Is there a gap in a qutrit chain with the moves 02 ↔ 11 ↔ 20 and 12 ↔ 21?

Each site of an infinite chain has the states |0⟩, |1⟩, |2⟩, and H = Σhᵢ, where hᵢ acts on 2 consecutive sites as P₁ + P₂ + 2P₃, with orthogonal projectors on
P₁: |02⟩ − 2|11⟩ + 2|20⟩
P₂: 2|12⟩ − |21⟩
P₃: the span of |00⟩, |01⟩, |10⟩
Bound Δ, the infimum of the positive spectrum over all finite defects and domain walls between zero-energy states.

All bounds are rounded outwards (lower ones down, upper ones up).

The moves conserve the count N(1) + 2N(2). Up to period 3, the repeating pattern on which no term acts is 2.

Upper bounds. H maps a finite defect in such patterns only to other shapes and positions of it, and any positive level among these is at least Δ (z is the Bloch phase per step, tried at ±1). A search of hundreds of defects for low levels gave these examples:
- …222 1 222… only hops, in steps of 1. On it 5H = 5 − 2z − 2z⁻¹. At z = 1 this is 1/5.
- …222 0 222… reaches more than 1000 shapes. Keeping 3, 10, 40, 200, 1000 of them, always adding the narrowest neighbour (widths up to 3, 10, 40, 200, 1000), and minimizing ⟨H²⟩/⟨H⟩, which ignores zero modes, gives Δ ≤ 0.0751, 0.0751, 0.0751, 0.0751, 0.0751, the last at z = −1.

On 3 sites, h₁+h₂ splits the strings on which it acts into connected classes:
000 (and 4 more with this spectrum): 4
002 011 020 110 200: [[19,−2,2,0,0], [−2,22,−4,0,0], [2,−4,5,−2,2], [0,0,−2,22,−4], [0,0,2,−4,22]]/9, characteristic polynomial (x − 2)²(81x³ − 486x² + 815x − 254), eigenvalues 0.401, 2 (×2), 2.65, 2.95
012 021 102 111 120 201 210: [[126,−18,0,0,0,0,0], [−18,14,0,−10,0,10,0], [0,0,95,−10,10,0,0], [0,−10,−10,40,−20,−20,0], [0,0,10,−20,56,0,−18], [0,10,0,−20,0,110,0], [0,0,0,0,−18,0,99]]/45, eigenvalues 0.157, 0.544, 1.27, 2.15, …
022 112 121 202 211 220: [[5,−10,0,10,0,0], [−10,56,−18,−20,0,0], [0,−18,45,0,−18,0], [10,−20,0,25,−10,10], [0,0,−18,−10,29,−20], [0,0,0,10,−20,20]]/45, characteristic polynomial x²(2025x⁴ − 8100x³ + 10826x² − 5452x + 717), eigenvalues 0 (×2), 0.199, 0.889, 1.11, 1.80
122 212 221: [[4,−2,0], [−2,5,−2], [0,−2,1]]/5, eigenvalues 0, 3/5, 7/5

Lower bounds. Let εₘ be the least nonzero level of m consecutive terms with open ends. Terms more than 1 apart commute, so their products are ≥ 0, and ‖h‖ ≤ 2. Squaring the block and adding its translates, as Knabe did, then gives Δ ≥ (mεₘ − 2)/(m − 1), which no length below makes positive. A semidefinite program also looks for a γ for which H² − γH splits into positive m-term pieces and positive distant products, so Δ ≥ γ.
m | largest matrix | εₘ ≥ | in the class of | unknowns in the program | γ | seconds
2 | 7 | 0.1565 | 012 | 5 | fails (≈ −0.59) | 0.03
3 | 19 | 0.0498 | 0122 | 61 | fails (≈ −0.095) | 0.05
4 | 51 | 0.0152 | 01222 | 540 | fails (≈ −0.023) | 0.3
5 | 141 | 0.00473 | 012222 | 4455 | fails (≈ −0.0075) | 22

So Δ ≤ 0.0751, and none of these lower bounds is positive.